Choosing operators to bound an ionization energy: one Cr–O σ bond and two lone pairs of CrO₄²⁻

CrO₄²⁻, tetrahedral at the metal. Bond lengths in Å: Cr–O2 1.65. We keep 6 electrons in 4 localized RHF/def2-SVP orbitals, and freeze the other 52. Filled in the mean field: 1 = σ(Cr–O2), 2 = p(O2), 3 = p′(O2). Empty: 4 = σ*(Cr–O2).

Let a_p and b_p remove an up and a down electron from orbital p, and E_pq = a_p†a_q + b_p†b_q. Then H = Σ h_pq E_pq + ½ Σ (pq|rs) (E_pq E_rs − δ_qr E_ps) is defined by these rounded integrals, with h_pq = h_qp and (pq|rs) = (qp|rs) = (rs|pq). Any others are set to zero. That can drop small repulsion integrals, apart from their mean field, which we add to h. With that and the rounding, this H is only a model of the active space. Energies are in millihartree.
h11 = −3287, h22 = −3019, h33 = −3019, h44 = −1891, h14 = 565, h24 = −33, h34 = −64
(11|11) = 709, (11|22) = 585, (11|33) = 585, (11|44) = 509, (22|22) = 658, (22|33) = 598, (22|44) = 399, (33|33) = 658, (33|44) = 401, (44|44) = 533
(12|12) = 45, (13|13) = 45, (14|14) = 141, (23|23) = 30, (24|24) = 12, (34|34) = 13
(11|14) = −87, (11|24) = 4, (11|34) = 8, (22|14) = −129, (22|24) = 9, (22|34) = 15, (33|14) = −129, (33|24) = 8, (33|34) = 18, (44|13) = −3, (44|14) = 61, (44|24) = −2, (44|34) = −3
(12|24) = −18, (13|34) = −19, (14|24) = −7, (14|34) = −13

Let E₁ be the lowest energy of this finite-basis H for 6 electrons with total spin 0 (sector 1), and E₂ that for 5 electrons with total spin 1/2 (sector 2), in the same orbitals. To bound E₂ − E₁ we need both energies from both sides. ⟨H⟩ is linear in the moments γ_pq = ⟨E_pq⟩ and Γ(pq|rs) = ⟨E_pq E_rs⟩ − δ_qr γ_ps, the spin-free one- and two-electron reduced density matrices (RDMs). As H is real, we can take the state to be real, with γ_pq = γ_qp and Γ(pq|rs) = Γ(rs|pq) = Γ(qp|sr). Minimizing ⟨H⟩ over all values of the moments that meet a chosen set of necessary conditions is a semidefinite program, and gives a lower bound (the variational 2-RDM method, or bootstrap).

Our operators are the excitations E_pq, the triplet excitations M_pq = √6 b_p†a_q, the singlet pairs S_pq = b_q a_p + b_p a_q, the triplet pairs T_pq = √6 a_q a_p, the hole pairs S† and T†, and c_p = √2 a_p and c†. The square roots only clear fractions. Averaging a state over all directions of its spin leaves γ and Γ unchanged, so we always do so, for trial states too. Then γ and Γ determine the averages of our operators' products. Normal ordering gives
⟨E_pq†E_rs⟩ = δ_pr γ_qs + Γ(qp|rs)
⟨M_pq†M_rs⟩ = 3δ_pr γ_qs − Γ(qp|rs) − 2Γ(qs|rp)
⟨S_pq†S_rs⟩ = Γ(pr|qs) + Γ(ps|qr)
For holes, add 2δ_pq w_rs + 2δ_rs w_pq − δ_ps w_rq − δ_rq w_ps to each Γ(pq|rs), where w = δ − γ.

The N-representability conditions that we impose are:
- Sum rules, two for the number of electrons and one for the total spin: in sector 1, Σ γ_pp = 6, Σ_r Γ(pq|rr) = 5γ_pq and Σ_r Γ(pr|rq) = −γ_pq, and in sector 2, Σ γ_pp = 5, Σ_r Γ(pq|rr) = 4γ_pq and Σ Γ(pq|qp) = −4.
- Box bounds: 0 ≤ γ_pp ≤ 2, 0 ≤ Γ(pp|qq) ≤ 4, and any other γ is within ±1 and Γ within ±2.
- ⟨A†A⟩ ≥ 0 for each single operator A above.
- The square O†O has ⟨O†O⟩ ≥ 0 for every real combination O of the operators in a chosen basis, so that their moment matrix ⟨A†B⟩ is positive semidefinite. It has a block for each type of operator, and the constant 1 counts as type E. Complete blocks give the P (S, T), Q (S†, T†) and G (E, M) conditions. With only two holes, as in sector 1, Q alone would already be exact.

This H is small enough to diagonalize, so we do that first. To make a trial state for each sector, we take the main kets of its exact lowest state, and optimize and round their amplitudes. Each trial state, which we don't normalize, gives an upper bound. In its kets, pq creates the singlet pair a_p†b_q† + a_q†b_p†, pp creates a_p†b_p†, and a lone p creates a_p†.
ψ₁ = 100|11 22 33⟩ − 12|22 33 44⟩ + 3|14 22 33⟩ − |13 22 44⟩
Its energy is U₁ ≈ −9809.677, and its correlation energy, counted from its first ket, is 16.7. The orbitals hold 1.97, 2.00, 2.00 and 0.03 electrons.

ψ₂ = 500|11 33 2⟩ − 287|11 22 3⟩ − 55|14 33 2⟩ + 31|14 22 3⟩ − 23|33 44 2⟩ + 17|11 34 2⟩ + 14|22 44 3⟩ + 12|12 33 4⟩ − 9|11 22 4⟩ + 7|11 33 4⟩ − 7|13 22 4⟩ + 4|11 23 4⟩
Its energy is U₂ ≈ −9760.047, and its correlation energy, counted from the determinant of its most occupied natural orbitals, is 6.8. The orbitals hold 1.97, 1.25, 1.75 and 0.04 electrons, each rounded separately. We also solve each sector with complete blocks beforehand, and use those bounds and the exact energies to decide when to stop.

Each sector's gap is its U minus its lower bound, a gain is a rise of that bound, and the window on E₂ − E₁ is the sum of the two gaps. We use one basis for both sectors. We start with these operators in the basis:
Complete blocks: T†
The bounds are then −11933 and −11881.

At each step we look for single operators or groups of up to three that would rule out either sector's minimizer, and shortlist them by cheap estimates that use the trial states. We try each candidate by solving both sectors again, and keep the one that narrows the window most per operator. Those that we show or work through are picked afterwards: the winner, the best for each sector alone, and a sample that favours the better ones. We give each with the lowest eigenvalue that its block would have at each sector's minimizer. It can gain only where that is negative. Choices are made before rounding, and ties or very near ties are broken arbitrarily. Gains, losses and computed bounds follow from the rounded gaps, so a very small gain or loss shows as zero. Moments, matrix entries, weights and other diagnostics are each rounded from unrounded values, so they can disagree in the last digits, or show as zero when small. Numbers are computed in floating point unless they are called proved. Proved bounds are rounded outwards, and their differences come from the printed numbers. By the minimizer we mean the optimal moments, taken near their analytic centre if they aren't unique.

The dual solution is a certificate: it writes ⟨H⟩ as the bound plus nonnegative terms, such as weighted squares. A term's slack is its value in ψ, so the slacks add up to the gap and show where the bound, or ψ, falls short. In a tight certificate, an operator's square can therefore have a large weight only if the operator nearly annihilates ψ. A certificate's split into squares isn't unique, so squares that we quote in different places can come from different splits.

Step 1. The gaps are 2123 and 2121. We try 13 candidates, and show 8.
Sector 1. Terms with most slack, taking at most one from each block: 324(2 + Γ(14|44)) has 646; 141(2 + Γ(14|14)) has 249.
Sector 1. The off-diagonal moments that lower the minimizer's energy most, relative to ψ₁, are Γ(14|22) = 2 (0.10 in ψ₁; coefficient −258 in ⟨H⟩, counting every term with this moment), Γ(14|33) = 2 (0.10 in ψ₁; coefficient −258 in ⟨H⟩) and Γ(14|14) = −2 (−0.24 in ψ₁; coefficient 141 in ⟨H⟩).
The minimizer in sector 2 has Γ(14|44) = −2 (0.01 in ψ₂; coefficient 122 in ⟨H⟩), γ44 = 0.01, Γ(14|41) = 0.00 and Γ(44|44) = 0.01. For O = E14 + E44,
⟨O†O⟩ = [γ44 + Γ(14|41)] + [γ44 + Γ(44|44)] + 2Γ(14|44) = 0.01 + 0.02 − 4.00 = −3.97, against 0.12 in ψ₂.
add | eigenvalue in sector 1 | in sector 2 | gain in sector 1 | in sector 2
E14, E43, E44 | −3.5 | −4.2 | 895 | 800
E14, E44 | −2.0 | −2.0 | 784 | 670
M13, M33, M34 | −10 | −11 | 116 | 121
M13, M34, M44 | −12 | −12 | 198 | 202
M14, M44 | −6.0 | −6.0 | 784 | 670
M33, M34 | −6.0 | −8.3 | 40 | 45
S14, S34, S44 | −8.0 | −8.0 | 890 | 779
S14, S44 | −4.0 | −4.0 | 784 | 670
We keep E14 and E44. The new certificate in sector 1 has E44 in the square of E14 + 0.85 E44, with weight 230.

Step 2. The gaps are 1339 and 1451. We try 20 candidates, and show 6.
Sector 1. Terms with most slack: 141(2 + Γ(14|14)) has 249; 96(2 + Γ(11|14)) has 198; 45(2 + Γ(12|12)) has 90.
Sector 1. Off the diagonal, the energy is lowered most by Γ(14|22) = 2 (0.10 in ψ₁; coefficient −258 in ⟨H⟩), Γ(14|33) = 2 (0.10 in ψ₁; coefficient −258 in ⟨H⟩) and Γ(14|14) = −2 (−0.24 in ψ₁; coefficient 141 in ⟨H⟩).
The minimizer in sector 2 has Γ(11|34) = 2 (0.10 in ψ₂; coefficient 16 in ⟨H⟩) and Γ(14|43) = 2 (−0.01 in ψ₂; coefficient −26 in ⟨H⟩). For A = E14, B = E34, C = E43 and D = E11,
⟨A†A⟩ = γ44 + Γ(14|41) = 0
⟨A†B⟩ = Γ(14|43) = 2, ⟨B†B⟩ = γ44 + Γ(34|43) = 0
⟨A†C⟩ = Γ(14|34) = 2, ⟨B†C⟩ = Γ(34|34) = −2, ⟨C†C⟩ = γ33 + Γ(34|43) = 1.5
⟨A†D⟩ = γ14 + Γ(11|14) = −3, ⟨B†D⟩ = Γ(11|34) = 2, ⟨C†D⟩ = Γ(11|34) = 2, ⟨D†D⟩ = γ11 + Γ(11|11) = 4
So O = A − 0.9B − 0.8C + 0.7D has ⟨O†O⟩ = −16, against 2.2 in ψ₂.
add | eigenvalue 1 | eigenvalue 2 | gain 1 | gain 2
E11, E34, E43 | −5.5 | −6.4 | 275 | 504
E34 | −2.8 | −2.8 | 124 | 128
E34, E41, E43 | −5.8 | −6.6 | 423 | 570
E41 | −1.3 | −1.4 | 219 | 359
E42 | −2.0 | −2.9 | 61 | 69
M11, M14 | −7.2 | −3.0 | 229 | 93
We keep E41, which moves an electron from σ(Cr–O2) to σ*(Cr–O2).

Step 3. The gaps are 1120 and 1092. We try 18 candidates, and show 6.
The minimizer in sector 2 has Γ(11|14) = −2 (−0.24 in ψ₂; coefficient −174 in ⟨H⟩), γ11 = 1.94, γ14 = −0.65, γ44 = 0.08, Γ(11|11) = 1.88 and Γ(14|41) = −0.01. For O = E14 + 0.5 E11,
⟨O†O⟩ = [γ44 + Γ(14|41)] + 0.25[γ11 + Γ(11|11)] + [γ14 + Γ(11|14)] = 0.07 + 0.96 − 2.65 = −1.62, against 0.58 in ψ₂.
add | eigenvalue 1 | eigenvalue 2 | gain 1 | gain 2
E11 | −1.1 | −1.8 | 106 | 247
E12 | −2.2 | −0.86 | 13 | 0
E21 | −1.6 | −0.64 | 9 | 0
E34 | −3.3 | −3.4 | 173 | 175
E34, E43 | −5.4 | −6.0 | 204 | 211
E42 | −2.4 | −3.3 | 60 | 77
We keep E11, which counts the electrons in σ(Cr–O2). The sum E11 + E44 counts the electrons in σ(Cr–O2) and σ*(Cr–O2) together, and that number fluctuates much less than its parts: its variance is 0.0018 in ψ₂, against 0.037 for E11 alone. The new certificate in sector 2 has E11 in the square of E14 + 0.57 E44 + 0.24 E41 + 0.16 E11, with weight 296.

Step 4. The gaps are 1014 and 845. We try 19 candidates, and show 6.
Sector 2. Slack in each block or other part of the certificate, leaving out any that rounds to zero: box bounds 796, single operators 5, E 12, T† 32.
Sector 2. Off the diagonal, the energy is lowered most by Γ(14|33) = 2 (−0.39 in ψ₂; coefficient −258 in ⟨H⟩), Γ(14|22) = 2 (−0.28 in ψ₂; coefficient −258 in ⟨H⟩), γ34 = 1 (0.05 in ψ₂; coefficient −128 in ⟨H⟩) and Γ(12|12) = −2 (0.00 in ψ₂; coefficient 45 in ⟨H⟩).
The minimizer in sector 2 has Γ(14|43) = 2 (−0.01 in ψ₂; coefficient −26 in ⟨H⟩), Γ(34|44) = 2 (0.00 in ψ₂; coefficient −6 in ⟨H⟩), γ44 = 0.16, Γ(14|41) = 0.16, Γ(14|44) = −0.23, Γ(34|43) = 0 and Γ(44|44) = 0. For O = E34 − 0.7 E14 − 0.7 E44,
⟨O†O⟩ = [γ44 + Γ(34|43)] + 0.49[γ44 + Γ(14|41)] + 0.49[γ44 + Γ(44|44)] − 1.4Γ(14|43) − 1.4Γ(34|44) + 0.98Γ(14|44) = 0.16 + 0.16 + 0.08 − 2.80 − 2.80 − 0.23 = −5.43, against 0.08 in ψ₂.
add | eigenvalue 1 | eigenvalue 2 | gain 1 | gain 2
1 | −0.92 | −1.1 | 212 | 6
E22 | −2.4 | −2.5 | 112 | 2
E34 | −3.7 | −3.7 | 185 | 197
E34, E43 | −6.0 | −6.6 | 219 | 233
E43 | −2.9 | −3.9 | 121 | 147
M22, M24 | −6.0 | −9.0 | 20 | 21
We keep E34, which moves an electron from σ*(Cr–O2) to p′(O2). Since E34 takes an electron from the nearly empty σ*(Cr–O2), it nearly annihilates ψ₂, and its square averages to only 0.0051 there. The new certificate in sector 2 has E34 in the square of E34 − 0.43 E44 − 0.3 E14 − 0.3 E41 + …, with weight 44, and its cross terms with E34 supply all of the coefficient −26 of Γ(14|43) in ⟨H⟩.

Step 5. The gaps are 829 and 648. We try 18 candidates, and show 5.
Sector 1. Slack by part: box bounds 786, single operators 6, E 37.
Sector 1. Terms with most slack: 52(2 − Γ(14|33)) has 98; 50(2 − Γ(14|22)) has 95; 45(2 + Γ(12|12)) has 90.
Sector 1. Off the diagonal, the energy is lowered most by Γ(14|22) = 2 (0.10 in ψ₁; coefficient −258 in ⟨H⟩), Γ(14|33) = 2 (0.10 in ψ₁; coefficient −258 in ⟨H⟩), Γ(12|12) = −2 (0.00 in ψ₁; coefficient 45 in ⟨H⟩) and Γ(13|13) = −2 (0.00 in ψ₁; coefficient 45 in ⟨H⟩).
The minimizer in sector 2 has Γ(12|12) = −2 (0.00 in ψ₂; coefficient 45 in ⟨H⟩) and γ22 = 2 (1.25 in ψ₂). For A = S11† and B = S22†,
⟨A†A⟩ = 4 − 4γ11 + 2Γ(11|11) = 0
⟨A†B⟩ = 2Γ(12|12) = −4, ⟨B†B⟩ = 4 − 4γ22 + 2Γ(22|22) = 0
So O = A + B has ⟨O†O⟩ = −8.0, against 0.01 in ψ₂.
add | eigenvalue 1 | eigenvalue 2 | gain 1 | gain 2
1 | −1.1 | −1.1 | 229 | 13
E22 | −2.7 | −2.8 | 120 | 8
E24 | −3.7 | −3.8 | 102 | 112
E24, E33 | −5.9 | −4.0 | 245 | 129
S11†, S22† | −4.0 | −4.0 | 90 | 90
We keep the constant.

Step 6. The gaps are 600 and 635. We try 17 candidates, and show 7.
Sector 2. Terms with most slack: 45(2 + Γ(12|12)) has 90; 45(2 + Γ(13|13)) has 90; 38(2 − Γ(13|43)) has 76.
The minimizer in sector 2 has Γ(24|44) = 2 (0.00 in ψ₂; coefficient −4 in ⟨H⟩), γ44 = 0.09, Γ(24|42) = −0.09 and Γ(44|44) = 0.01. For O = E24 − E44,
⟨O†O⟩ = [γ44 + Γ(24|42)] + [γ44 + Γ(44|44)] − 2Γ(24|44) = 0.00 + 0.10 − 4.00 = −3.90, against 0.05 in ψ₂.
add | eigenvalue 1 | eigenvalue 2 | gain 1 | gain 2
E12 | −2.3 | −1.0 | 32 | 16
E24 | −3.6 | −3.8 | 111 | 113
E24, E42 | −5.8 | −6.4 | 134 | 135
E33 | −2.7 | −1.8 | 16 | 11
M12, M24, M44 | −11 | −11 | 125 | 125
S11†, S22†, S33† | −8.0 | −8.0 | 240 | 240
S11†, S33† | −4.0 | −4.0 | 90 | 90
We keep E24, which moves an electron from σ*(Cr–O2) to p(O2). Since E24 takes an electron from the nearly empty σ*(Cr–O2), it nearly annihilates ψ₂, and its square averages to only 0.0083 there. The new certificate in sector 2 has E24 in the square of E24 − 0.23 E44 − 0.14 E14 − 0.14 E41 + …, with weight 49, and its cross terms with E24 supply all of the coefficient −14 of Γ(14|42) in ⟨H⟩.

Step 7. The gaps are 489 and 522. We try 15 candidates, and show 5.
The minimizer in sector 2 has Γ(13|43) = 2 (0.00 in ψ₂; coefficient −38 in ⟨H⟩), γ33 = 1.12, γ44 = 0.09, Γ(13|31) = −1.11 and Γ(34|43) = −0.02. For O = E13 − E34,
⟨O†O⟩ = [γ33 + Γ(13|31)] + [γ44 + Γ(34|43)] − 2Γ(13|43) = 0.01 + 0.07 − 4.00 = −3.92, against 0.04 in ψ₂.
add | eigenvalue 1 | eigenvalue 2 | gain 1 | gain 2
E13 | −2.9 | −2.8 | 88 | 87
E22 | −3.1 | −2.4 | 20 | 15
E31 | −2.8 | −2.3 | 16 | 14
E33 | −3.1 | −2.5 | 20 | 15
S14, S22, S33 | −5.6 | −6.8 | 147 | 175
We keep E13, which moves an electron from p′(O2) to σ(Cr–O2). The new certificate in sector 2 has E13 in the square of E34 − 0.63 E13 + 0.58 E14 + 0.15 E44 + …, with weight 30, and its cross terms with E13 supply all of the coefficient −38 of Γ(13|43) in ⟨H⟩.

Step 8. The gaps are 401 and 435. We try 14 candidates, and show 8.
Sector 1. Terms with most slack: 45(2 + Γ(12|12)) has 90; 45(2 + Γ(13|13)) has 90.
Sector 2. Terms with most slack: 45(2 + Γ(12|12)) has 90; 45(2 + Γ(13|13)) has 90; 36(2 − Γ(12|42)) has 72.
The minimizer in sector 2 has Γ(13|13) = −2 (0.00 in ψ₂; coefficient 45 in ⟨H⟩), γ11 = 1.90, γ33 = 1.61 and Γ(13|31) = −1.55. For O = E13 + 0.9 E31,
⟨O†O⟩ = [γ33 + Γ(13|31)] + 0.81[γ11 + Γ(13|31)] + 1.8Γ(13|13) = 0.06 + 0.28 − 3.60 = −3.26, against 0.23 in ψ₂.
add | eigenvalue 1 | eigenvalue 2 | gain 1 | gain 2
E12 | −2.0 | −2.0 | 71 | 72
E21 | −1.9 | −0.43 | 3 | 2
E31 | −2.8 | −2.5 | 93 | 87
E42 | −1.3 | −1.4 | 22 | 23
E43 | −1.9 | −2.2 | 30 | 31
M12, M24, M42 | −10 | −9.4 | 99 | 94
S11†, S22† | −4.0 | −4.0 | 90 | 90
S11†, S22†, S33† | −8.0 | −8.0 | 239 | 240
We keep E31, which moves an electron from σ(Cr–O2) to p′(O2).

Step 9. The gaps are 308 and 348. We try 14 candidates, and show 7.
The minimizer in sector 1 has Γ(22|24) = −2 (0.00 in ψ₁; coefficient 18 in ⟨H⟩), γ22 = 2.00, γ24 = 0.00, γ44 = 0.08, Γ(22|22) = 1.99, Γ(22|44) = 0.15 and Γ(24|42) = −0.07. For O = M22 − M24,
⟨O†O⟩ = [3γ22 − 3Γ(22|22)] + [3γ44 − 2Γ(22|44) − Γ(24|42)] − 2[3γ24 − 3Γ(22|24)] = 0.03 + 0.01 − 12.00 = −11.96, against 0 in ψ₁.
add | eigenvalue 1 | eigenvalue 2 | gain 1 | gain 2
E12 | −2.0 | −2.0 | 71 | 71
E12, E21, E42 | −3.6 | −4.9 | 185 | 216
E21 | −0.016 | −1.0 | 0 | 29
E22 | −2.3 | −2.2 | 16 | 24
M12, M21 | −5.9 | −5.3 | 89 | 81
M22, M24 | −6.0 | −5.2 | 4 | 4
S11†, S22†, S33† | −5.7 | −5.8 | 151 | 157
We keep E12, which moves an electron from p(O2) to σ(Cr–O2).

Step 10. The gaps are 236.7 and 276.5. We try 12 candidates, and show 6.
Sector 1. Terms with most slack: 45(2 + Γ(12|12)) has 90; 30(2 + Γ(23|23)) has 60; 13(2 + Γ(34|34)) has 26.
The minimizer in sector 2 has Γ(12|12) = −2 (0.00 in ψ₂; coefficient 45 in ⟨H⟩), γ11 = 1.90, γ22 = 1.60 and Γ(12|21) = −1.57. For O = E12 + 0.9 E21,
⟨O†O⟩ = [γ22 + Γ(12|21)] + 0.81[γ11 + Γ(12|21)] + 1.8Γ(12|12) = 0.03 + 0.27 − 3.60 = −3.30, against 0.63 in ψ₂.
add | eigenvalue 1 | eigenvalue 2 | gain 1 | gain 2
E21 | −2.0 | −2.2 | 90.5 | 117.8
E22 | −2.2 | −2.2 | 16.7 | 24.0
E23 | −2.0 | −1.7 | 11.9 | 9.3
E32 | −2.0 | −1.8 | 4.0 | 3.4
E43 | −1.2 | −1.5 | 27.0 | 30.4
S11†, S22†, S33† | −5.7 | −5.9 | 151.1 | 157.0
We keep E21, which moves an electron from σ(Cr–O2) to p(O2).

Step 11. The gaps are 146.2 and 158.7. We try 11 candidates, and show 6.
The minimizer in sector 2 has Γ(23|23) = −2 (0.00 in ψ₂; coefficient 30 in ⟨H⟩), Γ(24|24) = −2 (0.00 in ψ₂; coefficient 12 in ⟨H⟩), Γ(34|34) = −2 (0.00 in ψ₂; coefficient 13 in ⟨H⟩), γ22 = 1.41, γ33 = 1.59, γ44 = 0.07, Γ(22|22) = 0.82, Γ(33|33) = 1.18 and Γ(44|44) = 0. For O = S22† + S33† + 0.7 S44†,
⟨O†O⟩ = [4 − 4γ22 + 2Γ(22|22)] + [4 − 4γ33 + 2Γ(33|33)] + 0.49[4 − 4γ44 + 2Γ(44|44)] + 4Γ(23|23) + 2.8Γ(24|24) + 2.8Γ(34|34) = 0.00 + 0.00 + 1.82 − 8.00 − 5.60 − 5.60 = −17.38, against 1.9 in ψ₂.
add | eigenvalue 1 | eigenvalue 2 | gain 1 | gain 2
E32 | −2.0 | −1.7 | 4.0 | 3.5
E33 | −2.2 | −2.2 | 15.9 | 14.8
E42 | −1.3 | −1.4 | 23.7 | 26.4
M33, M34 | −6.0 | −5.2 | 12.0 | 10.9
S22, S33, S44 | −5.7 | −6.7 | 50.5 | 80.0
S22†, S33†, S44† | −7.0 | −7.0 | 109.4 | 109.0
We keep S22†, S33† and S44†. The new certificate in sector 1 has S44† in the square of S33† + 0.92 S22† + 0.05 S44†, with weight 63, and its cross terms with S44† supply all of the coefficient 13 of Γ(34|34) in ⟨H⟩.

Step 12. The gaps are 36.8 and 49.7. We try 19 candidates, and show 9.
Sector 1. Slack by part: box bounds 16.0, single operators 7.1, E 13.0, S† 0.7.
Sector 1. Terms with most slack: the square of E14 + 0.42 E44 − 0.26 E34 + 0.26 E41 + … with weight 254 has 12; 6.0(2 + Γ(33|34)) has 12.
The minimizer in sector 2 has Γ(24|33) = 2 (0.04 in ψ₂; coefficient 16 in ⟨H⟩), Γ(33|34) = −1.85 (0.04 in ψ₂; coefficient 36 in ⟨H⟩), γ33 = 1.59, γ34 = 0.07, γ44 = 0.07, Γ(24|42) = −0.04, Γ(24|43) = 0.02, Γ(33|33) = 1.18 and Γ(34|43) = −0.03. For O = E24 − 0.9 E34 − 0.8 E33,
⟨O†O⟩ = [γ44 + Γ(24|42)] + 0.81[γ44 + Γ(34|43)] + 0.64[γ33 + Γ(33|33)] − 1.8Γ(24|43) − 1.6Γ(24|33) + 1.44[γ34 + Γ(33|34)] = 0.03 + 0.03 + 1.77 − 0.04 − 3.20 − 2.56 = −3.97, against 2.2 in ψ₂.
add | eigenvalue 1 | eigenvalue 2 | gain 1 | gain 2
E22 | −2.2 | −2.3 | 15.9 | 14.8
E23 | −2.0 | −1.6 | 11.9 | 8.9
E33 | −2.2 | −2.2 | 15.9 | 14.8
E42 | −0.0081 | −0.082 | 0.7 | 3.1
M33, M34 | −6.0 | −5.2 | 11.9 | 10.9
S23, S24 | −3.1 | −3.3 | 10.6 | 10.0
S12† | −0.023 | −0.018 | 0.6 | 0.2
S24† | −4.0 | −3.6 | 4.0 | 3.9
S34† | −4.0 | −3.7 | 11.9 | 11.5
We keep E22, which counts the electrons in p(O2).

Step 13. The gaps are 20.90 and 34.9. We try 17 candidates, and show 4.
The minimizer in sector 2 has Γ(33|33) = 0.62 (1.50 in ψ₂), Γ(13|13) = −0.17 (0.00 in ψ₂; coefficient 45 in ⟨H⟩), γ11 = 1.93, γ33 = 1.31 and Γ(11|11) = 1.86. For O = S11† + S33†,
⟨O†O⟩ = [4 − 4γ11 + 2Γ(11|11)] + [4 − 4γ33 + 2Γ(33|33)] + 4Γ(13|13) = 0.00 + 0.00 − 0.68 = −0.68, against 0.009 in ψ₂.
add | eigenvalue 1 | eigenvalue 2 | gain 1 | gain 2
E23 | −0.026 | −0.17 | 0.01 | 0.1
M14, M41, M43 | −0.37 | −0.22 | 15.26 | 6.4
S11† | −0.23 | −0.48 | 14.28 | 14.0
S34† | −0.0011 | −0.058 | 0.02 | 0.7
We keep S11†, which puts a singlet pair into σ(Cr–O2). To see why S11† and S44† go together, note that S11†|22 33 44⟩ = S44†|11 22 33⟩. These kets have amplitudes −12 and 100 in ψ₁, so they cancel in S11† + 0.12 S44†. Its square averages to 0 in ψ₁, against 0.057 for S11† alone. The new certificate in sector 1 has S11† in the square of S11† + 0.13 S44† + 0.09 S22† + 0.06 S33†, with weight 114, and its cross terms with S11† supply 59 of the coefficient 141 of Γ(14|14) in ⟨H⟩.

Step 14. The gaps are 6.62 and 20.90. We try 18 candidates, and show 7.
Sector 2. Terms with most slack: the square of E24 − 0.86 E34 + 0.61 E14 + 0.37 E44 + … with weight 46 has 8; the square of S12† with weight 113 has 2.2.
The minimizer in sector 2 has Γ(13|34) = 0.45 (0.21 in ψ₂; coefficient −38 in ⟨H⟩) and Γ(14|33) = −0.29 (−0.39 in ψ₂; coefficient −258 in ⟨H⟩). For A = M34, B = M31 and C = M41,
⟨A†A⟩ = 3γ44 − 2Γ(33|44) − Γ(34|43) = 0.00
⟨A†B⟩ = 3γ14 − Γ(13|34) − 2Γ(14|33) = −0.66, ⟨B†B⟩ = 3γ11 − 2Γ(11|33) − Γ(13|31) = 2.78
⟨A†C⟩ = −3Γ(14|34) = −0.37, ⟨B†C⟩ = −2Γ(11|34) − Γ(13|41) = −0.35, ⟨C†C⟩ = 3γ11 − 2Γ(11|44) − Γ(14|41) = 5.64
So O = A + 0.2B + 0.1C has ⟨O†O⟩ = −0.18, against 0.060 in ψ₂.
add | eigenvalue 1 | eigenvalue 2 | gain 1 | gain 2
E32 | −0.044 | −0.031 | 0.02 | 0.00
E43 | −0.024 | −0.18 | 2.13 | 3.10
M24, M34 | −0.087 | −0.21 | 0.02 | 0.00
M31, M34, M41 | −0.076 | −0.18 | 1.54 | 0.61
S13†, S34† | −0.078 | −0.25 | 2.70 | 2.65
S14† | −0.039 | −0.072 | 2.32 | 2.03
S24† | −0.0074 | −0.018 | 0.02 | 0.05
We keep E43, which moves an electron from p′(O2) to σ*(Cr–O2). The new certificate in sector 2 has E43 in the square of E14 + 0.52 E44 − 0.46 E34 − 0.06 E43 + …, with weight 147, and its cross terms with E43 supply −17 of the coefficient −26 of Γ(14|34) in ⟨H⟩.

Step 15. The gaps are 4.49 and 17.80. We try 16 candidates, and show 8.
Sector 1. Terms with most slack: the square of E14 + 0.64 E44 + 0.19 E11 − 0.62 + … with weight 270 has 3.1.
Sector 2. Slack by part: box bounds 0.1, single operators 3.1, E 13.2, S† 1.2, T† 0.2.
The minimizer in sector 2 has Γ(12|24) = 0.44 (0.17 in ψ₂; coefficient −36 in ⟨H⟩), γ22 = 1.09 (1.25 in ψ₂), Γ(12|21) = −1.07 and Γ(24|42) = −0.01. For O = E12 − 0.4 E42,
⟨O†O⟩ = [γ22 + Γ(12|21)] + 0.16[γ22 + Γ(24|42)] − 0.8Γ(12|24) = 0.020 + 0.173 − 0.352 = −0.159, against 0.090 in ψ₂.
add | eigenvalue 1 | eigenvalue 2 | gain 1 | gain 2
E42 | −0.0071 | −0.17 | 0.58 | 4.33
M11, M14 | −0.028 | −0.010 | 0.83 | 0.02
S11, S14, S44 | −0.039 | −0.051 | 2.52 | 3.12
S14, S44 | −0.021 | −0.0011 | 0.99 | 0.03
S12† | −0.029 | −0.032 | 0.59 | 0.24
S14† | −0.040 | −0.032 | 2.50 | 1.51
S34† | −0.0059 | −0.010 | 0.06 | 0.10
T12, T24 | 0.13 | −0.082 | 0.00 | 0.95
We keep E42, which moves an electron from p(O2) to σ*(Cr–O2). Note that E12|14 33 2⟩ = −E42|11 33 2⟩ and E12|12 33 4⟩ = 2 E42|11 33 2⟩. In ψ₂, |14 33 2⟩, |12 33 4⟩ and |11 33 2⟩ have amplitudes −55, 12 and 500, so they cancel in E12 − 0.16 E42. Its square averages to 0.0058 in ψ₂, against 0.028 for E12 alone. The new certificate in sector 2 has E42 in the square of E12 + 0.45 E14 − 0.28 E24 − 0.18 E42 + …, with weight 63, and its cross terms with E42 supply −23 of the coefficient −36 of Γ(12|24) in ⟨H⟩.

Step 16. The gaps are 3.91 and 13.47. We try 15 candidates, and show 9.
The minimizer in sector 2 has Γ(33|33) = 0.97 (1.50 in ψ₂). For A = S33† and B = S34†,
⟨A†A⟩ = 4 − 4γ33 + 2Γ(33|33) = 0.000
⟨A†B⟩ = −2γ34 + 2Γ(33|34) = −0.090, ⟨B†B⟩ = 2 − γ33 − γ44 + Γ(33|44) + Γ(34|43) = 0.50
So O = A + 0.2B has ⟨O†O⟩ = −0.016, against 0.0047 in ψ₂.
add | eigenvalue 1 | eigenvalue 2 | gain 1 | gain 2
E32 | −0.10 | −1.2 | 0.01 | 0.00
M14, M41 | 0.0002 | −0.11 | 0.00 | 4.94
M14, M44 | −0.030 | −0.0060 | 0.71 | 0.09
M24, M34 | −0.17 | −2.6 | 0.01 | 0.00
S11, S44 | 0.0017 | −0.072 | 0.00 | 1.98
S12† | −0.021 | −0.013 | 0.11 | 0.01
S13† | −0.011 | −0.027 | 0.37 | 0.04
S14† | −0.041 | −0.022 | 2.62 | 0.92
S34† | −0.0058 | −0.016 | 0.07 | 0.27
We keep S14†, which puts a singlet pair into σ(Cr–O2) and σ*(Cr–O2).

Step 17. The gaps are 1.290 and 12.55. We try 14 candidates, and show 10.
Sector 1. Slack by part: single operators 0.09, E 1.05, S† 0.15.
The minimizer in sector 2 has Γ(14|14) = −0.25 (−0.09 in ψ₂; coefficient 141 in ⟨H⟩), Γ(11|44) = 0.050 (0.033 in ψ₂), γ11 = 1.95, γ44 = 0.048 and Γ(14|41) = 0.04. For O = M14 − 0.1 M41,
⟨O†O⟩ = [3γ44 − 2Γ(11|44) − Γ(14|41)] + 0.01[3γ11 − 2Γ(11|44) − Γ(14|41)] + 0.6Γ(14|14) = 0.004 + 0.057 − 0.150 = −0.089, against 0.018 in ψ₂.
add | eigenvalue 1 | eigenvalue 2 | gain 1 | gain 2
E23 | −0.040 | −1.4 | 0.007 | 0.00
M11, M34 | −0.013 | 0.022 | 0.135 | 0.00
M11, M44 | 0.0053 | −0.069 | 0.000 | 3.42
M14, M41 | 0.0013 | −0.10 | 0.000 | 5.43
M24, M34 | −0.074 | −3.0 | 0.006 | 0.00
M34, M41 | −0.0088 | 0.039 | 0.185 | 0.00
M34, M44 | −0.013 | 0.038 | 0.106 | 0.00
S13† | −0.020 | −0.025 | 0.734 | 0.04
S23† | −0.054 | −2.1 | 0.017 | 0.01
S34† | −0.0031 | −0.015 | 0.107 | 0.25
We keep M14 and M41. Note that M14|33 44 2⟩ = −M41|11 33 2⟩. These kets have amplitudes −23 and 500 in ψ₂, so they cancel in M14 − 0.046 M41. Its square averages to 0.0017 in ψ₂, against 0.014 for M14 alone. The new certificate in sector 2 has M41 in the square of M14 − 0.09 M41, with weight 91, and its cross terms with M41 supply 50 of the coefficient 141 of Γ(14|14) in ⟨H⟩.

Step 18. The gaps are 1.290 and 7.12. We try 25 candidates, and show 9.
Sector 1. Terms with most slack: the square of E14 + 0.45 E44 + 0.36 E11 − 0.76 + … with weight 284 has 0.54; the square of S33† + 0.89 S22† − 0.29 S11† − 0.03 S14† + … with weight 47 has 0.15.
The minimizer in sector 2 has Γ(11|11) = 1.954 (1.937 in ψ₂), γ11 = 1.954 (1.966 in ψ₂), Γ(11|14) = −0.22, Γ(11|44) = 0.03 and Γ(14|41) = 0.03. For O = M11 − 0.1 M41,
⟨O†O⟩ = [3γ11 − 3Γ(11|11)] + 0.01[3γ11 − 2Γ(11|44) − Γ(14|41)] + 0.6Γ(11|14) = 0.000 + 0.058 − 0.132 = −0.074, against 0.0053 in ψ₂.
add | eigenvalue 1 | eigenvalue 2 | gain 1 | gain 2
M11 | −0.00091 | −0.090 | 0.095 | 2.43
M22 | −0.00078 | −0.015 | 0.011 | 0.81
M32 | −0.00077 | −0.0057 | 0.004 | 0.00
M34 | −0.020 | −0.000049 | 0.207 | 0.00
M44 | −0.0079 | −0.026 | 0.445 | 0.81
S11, S13, S44 | −0.011 | −0.016 | 0.244 | 0.11
S11, S44 | 0.0026 | −0.016 | 0.000 | 0.11
S13† | −0.020 | −0.024 | 0.734 | 0.04
T14, T34 | 0.0085 | −0.0055 | 0.000 | 0.08
We keep M11, which flips the spin in σ(Cr–O2). Note that M11|14 33 2⟩ = −M41|11 33 2⟩. These kets have amplitudes −55 and 500 in ψ₂, so they cancel in M11 − 0.11 M41. Its square averages to 0.0034 in ψ₂, against 0.088 for M11 alone. The new certificate in sector 2 has M11 in the square of M14 + 0.45 M11 − 0.12 M41, with weight 106, and its cross terms with M11 supply 286 of the coefficient 1130 of γ14 in ⟨H⟩.

Step 19. The gaps are 1.195 and 4.69. We try 28 candidates, and show 7.
The minimizer in sector 2 has Γ(33|33) = 1.01 (1.50 in ψ₂). For A = S33† and B = S13†,
⟨A†A⟩ = 4 − 4γ33 + 2Γ(33|33) = 0.000
⟨A†B⟩ = −2γ13 + 2Γ(13|33) = −0.019, ⟨B†B⟩ = 2 − γ11 − γ33 + Γ(11|33) + Γ(13|31) = 0.016
So O = A + 0.7B has ⟨O†O⟩ = −0.019, against 0.0008 in ψ₂.
add | eigenvalue 1 | eigenvalue 2 | gain 1 | gain 2
M21 | −0.0058 | −0.000044 | 0.088 | 0.01
M21, M24 | −0.012 | −0.027 | 0.106 | 0.05
M22, M23 | −0.065 | −0.014 | 0.094 | 0.61
M22, M33 | −0.0046 | −0.030 | 0.351 | 1.77
M42 | −0.0022 | −0.000012 | 0.135 | 0.00
S12† | −0.011 | −0.0066 | 0.137 | 0.01
S13† | −0.019 | −0.014 | 0.639 | 0.02
We keep M22 and M33.

Step 20. The gaps are 0.844 and 2.915. We try 26 candidates, and show 7.
The minimizer in sector 2 has Γ(33|33) = 1.09 (1.50 in ψ₂) and Γ(11|33) = 3.03 (3.44 in ψ₂). For A = S33† and B = S13†,
⟨A†A⟩ = 4 − 4γ33 + 2Γ(33|33) = 0.002
⟨A†B⟩ = −2γ13 + 2Γ(13|33) = −0.026, ⟨B†B⟩ = 2 − γ11 − γ33 + Γ(11|33) + Γ(13|31) = 0.005
So O = A + 0.9B has ⟨O†O⟩ = −0.041, against 0.0019 in ψ₂.
add | eigenvalue 1 | eigenvalue 2 | gain 1 | gain 2
M42 | −0.0011 | −0.000018 | 0.076 | 0.000
M43 | −0.0045 | −0.000087 | 0.263 | 0.004
S12† | −0.0075 | −0.013 | 0.098 | 0.058
S13† | −0.012 | −0.028 | 0.364 | 0.193
S24† | −0.0020 | −0.0071 | 0.029 | 0.053
S34† | −0.0032 | −0.034 | 0.137 | 0.296
T13, T14 | 0.0050 | −0.013 | 0.000 | 0.288
We keep S13†, which puts a singlet pair into σ(Cr–O2) and p′(O2). Note that S13†|13 22 44⟩ = −S44†|11 22 33⟩. These kets have amplitudes −1 and 100 in ψ₁, so they cancel in S13† − 0.01 S44†. Its square averages to 0 in ψ₁, against 0.00039 for S13† alone. The new certificate in sector 1 has S13† in the square of S13† + 0.05 S14† − 0.014 S44† + …, with weight 214, and its cross terms with S13† supply −12 of the coefficient −26 of Γ(14|34) in ⟨H⟩.

Step 21. The gaps are 0.480 and 2.722. We try 24 candidates, and show 7.
The minimizer in sector 2 has Γ(33|33) = 1.15 (1.50 in ψ₂). For A = S33† and B = S34†,
⟨A†A⟩ = 4 − 4γ33 + 2Γ(33|33) = 0.003
⟨A†B⟩ = −2γ34 + 2Γ(33|34) = −0.114, ⟨B†B⟩ = 2 − γ33 − γ44 + Γ(33|44) + Γ(34|43) = 0.42
So O = A + 0.3B has ⟨O†O⟩ = −0.028, against 0.014 in ψ₂.
add | eigenvalue 1 | eigenvalue 2 | gain 1 | gain 2
E23 | −0.0088 | −0.42 | 0.000 | 0.003
M43 | −0.00050 | −0.000075 | 0.051 | 0.004
S11, S14 | 0.0021 | −0.0024 | 0.000 | 0.194
S12† | −0.010 | −0.021 | 0.160 | 0.078
S34† | −0.00023 | −0.042 | 0.004 | 0.335
T13, T14 | 0.0039 | −0.015 | 0.000 | 0.332
T14, T34 | 0.0024 | −0.011 | 0.000 | 0.375
We keep S34†, which puts a singlet pair into p′(O2) and σ*(Cr–O2). The new certificate in sector 2 has S34† in the square of S13† + 0.82 S14† − 0.69 S33† − 0.25 S34† + …, with weight 12, and its cross terms with S34† supply 8.7 of the coefficient 36 of Γ(33|34) in ⟨H⟩.

With 26 operators added, the gaps are 0.476 and 2.387. We stop here to keep the program small. Complete blocks would leave 0.300 and 0.273. This is what each of the earlier choices is now worth:
operators | loss in sector 1 if removed | in sector 2
E14, E44 | 67.2 | 229.7
E41 | 3.07 | 4.55
E11 | 0.041 | 5.86
E34 | 0.276 | 10.15
1 | 0.048 | 3.40
E24 | 3.66 | 9.05
E13 | 0.079 | 0.482
E31 | 0.080 | 0.074
E12 | 0.087 | 1.40
E21 | 0.095 | 0.075
S22†, S33†, S44† | 62.4 | 67.2
E22 | 3.98 | 3.95
S11† | 0.635 | 6.03
E43 | 0.165 | 2.46
E42 | 0.597 | 3.85
S14† | 0.194 | 0.189
M14, M41 | 0.058 | 6.82
M11 | 0.040 | 1.65
M22, M33 | 0.058 | 1.53
S13† | 0.231 | 0.232

The sum-of-squares certificate for the conditions that we chose, rounded to rational numbers and verified in exact arithmetic, proves E₁ ≥ −9810.154. These are some of its main squares:
weight | operator | slack
298 | E14 − 0.16 E22 + 0.12 E44 + 0.15 + … | 0.202
246 | S13† − 0.12 S34† + 0.03 S14† + … | 0.016
96 | S11† − 0.24 S14† + 0.11 S44† + 0.04 S34† | 0.007
49 | M14 + 0.84 M33 + 0.72 M22 + 0.64 M11 + … | 0.032

The sum-of-squares certificate for the conditions that we chose, rounded to rational numbers and verified in exact arithmetic, proves E₂ ≥ −9762.434. These are some of its main squares:
weight | operator | slack
317 | E14 + 0.58 E11 + 0.54 E44 − 0.92 + … | 0.41
127 | M14 + 0.49 M11 − 0.12 M41 + 0.04 M33 + … | 0.23
61 | E12 − 0.31 E24 − 0.16 E42 + 0.09 + … | 0.35
48 | E44 + 0.75 E11 + 0.1 E13 − 1.44 + … | 0.15

With the trial states, we have proved −9810.154 ≤ E₁ ≤ −9809.677 and −9762.434 ≤ E₂ ≤ −9760.046, and so 47.243 ≤ E₂ − E₁ ≤ 50.108. In particular, sector 1 is the lower. This holds for this rounded H, and is not a bound for the real molecule. Our earlier diagonalization gave E₂ − E₁ ≈ 49.914.